The ground-state spin of spins 3/2 on a cuboctahedron

All 12 sites have spin s = 3/2. H = Σ J Sᵢ·Sⱼ over 24 bonds:
J = 1 on the path 1–2–…–12, 1–3, 1–6, 1–7, 2–8, 2–9, 3–5, 4–9, 4–10, 5–11, 6–11, 7–12, 8–12, 10–12
Without diagonalizing, which total spin from 0 to 18 has the least energy E(S)? M is the total Sᶻ.

Bounds are rounded outwards (lower ones down, upper ones up). Differences and the percentage come from the printed bounds.

Lieb–Mattis fails on the loop 1–2–3–1, with its 3 antiferromagnetic bonds. A best collinear state turns 2, 5, 7, 10 down and frustrates 1–3, 1–6, 3–4, 4–9, 6–11, 8–9, 8–12, 11–12, for an energy −54 + 2×18 = −18 and |M| = 6. Others tie with it at |M| = 0 and 3.

S(A) sums the spins on the sites A, and a ⊗ b → c gives the sizes of two spins and of their sum. In a coupled state Sᵢ acts as gᵢS(A) (projection theorem), with g = 1 at first. Joining A to B adds the energy K times the product S(A)·S(B), where K = Σ J gᵢgⱼ over the bonds between them:
  Align S(1,8) to 3: g = 1/2.
  Align S(2,7) to 3: g = 1/2.
  Align S(3,6,9,12) to 6: g = 1/4.
  Align S(4,11) to 3: g = 1/2.
  Align S(5,10) to 3: g = 1/2.
  S(4,11) with S(5,10), 3 ⊗ 3 → 3: product (12 − 12 − 12)/2 = −6, K = 4×1×(1/2)×(1/2) = 1, energy −6; g scales by 1/2 and 1/2.
  S(1,8) with S(2,7), 3 ⊗ 3 → 3: product (12 − 12 − 12)/2 = −6, K = 4×1×(1/2)×(1/2) = 1, energy −6; g scales by 1/2 and 1/2.
  S(1,2,7,8) with S(4,5,10,11), 3 ⊗ 3 → 6: product (42 − 12 − 12)/2 = 9, K = 0, energy 0; g scales by 1/2 and 1/2.
  S(1,2,4,5,7,8,10,11) with S(3,6,9,12), 6 ⊗ 6 → 0: product (0 − 42 − 42)/2 = −42, K = 16×1×(1/8)×(1/4) = 0.5, energy −21.
So min E ≤ −2×6 − 21 = −33, with S = 0. A matrix-product state certifies E(0) ≤ −35.101. Any sector with a lower bound above that is out.

Split H − 3M into solvable pieces and their symmetry images, whose minima add up to a lower bound. M′ is a piece's own M:
  0.5 S(1,2,3)² − 1.5M′ is least at spin 1/2: 0.5×0.75 − 1.5×(1/2) = −0.375 [8 images]
The pieces' fields total 2×1.5 = 3 on every site. Subtract the squares' s(s+1) terms, 45. The sum is −8×0.375 − 45 = −48, so at M = S, E(S) ≥ −48 + 3S. That reaches −35.101 at S ≈ 4.30, and excludes S ≥ 5.

A moment bound minimizes ⟨H⟩ requiring only ⟨O†O⟩ ≥ 0 for spin polynomials O of a given degree (at degree 3, scalars and vectors on connected sites), and that S² acts as S(S+1) in the moments used. Optimality adds two facts about a sector's lowest state: ⟨[H, Sᵢ·Sⱼ×Sₖ]⟩ = 0, and ⟨[O, [H, O]]⟩ ≥ 0 for O = Σ c Sᵢ·Sⱼ. Certified bounds on E(S) (costs are for S = 0), with a dash where one wasn't run:
S | multiplets | degree 1 (4 moments, <0.1 s) ≥ | degree 2 (73, <0.1 s) ≥ | + optimality (73, 0.1 s) ≥ | + degree 3 (489, 1 s) ≥ | trial ≤
0 | 52,844 | −45.001 | −37.823 | −37.348 | −36.297 | −35.101
1 | 149,226 | −44.501 | −37.343 | −36.877 | −35.876 | −34.597
2 | 220,286 | −43.501 | −36.336 | −35.899 | −34.961 | –
3 | 256,816 | −42.001 | −34.757 | – | – | –
4 | 258,192 | −40.001 | −32.606 | – | – | –
The spins not listed are already excluded.

Degree 1 removes none; degree 2 removes S = 3 and 4; optimality removes none; degree 3 removes S = 2. E(0) is enclosed to 1.196 (3.4% of 35.101). The bounds don't decide between S = 0 and 1. The trial energy for S = 1 is 0.504 above that for 0, and E(1) is enclosed to 1.279.

Uncertified, symmetrized ⟨Sᵢ·Sⱼ⟩ at S = 0 in the last relaxation (trial state in brackets), for one bond of each symmetry class: −1.51 (−1.46) on 1–2.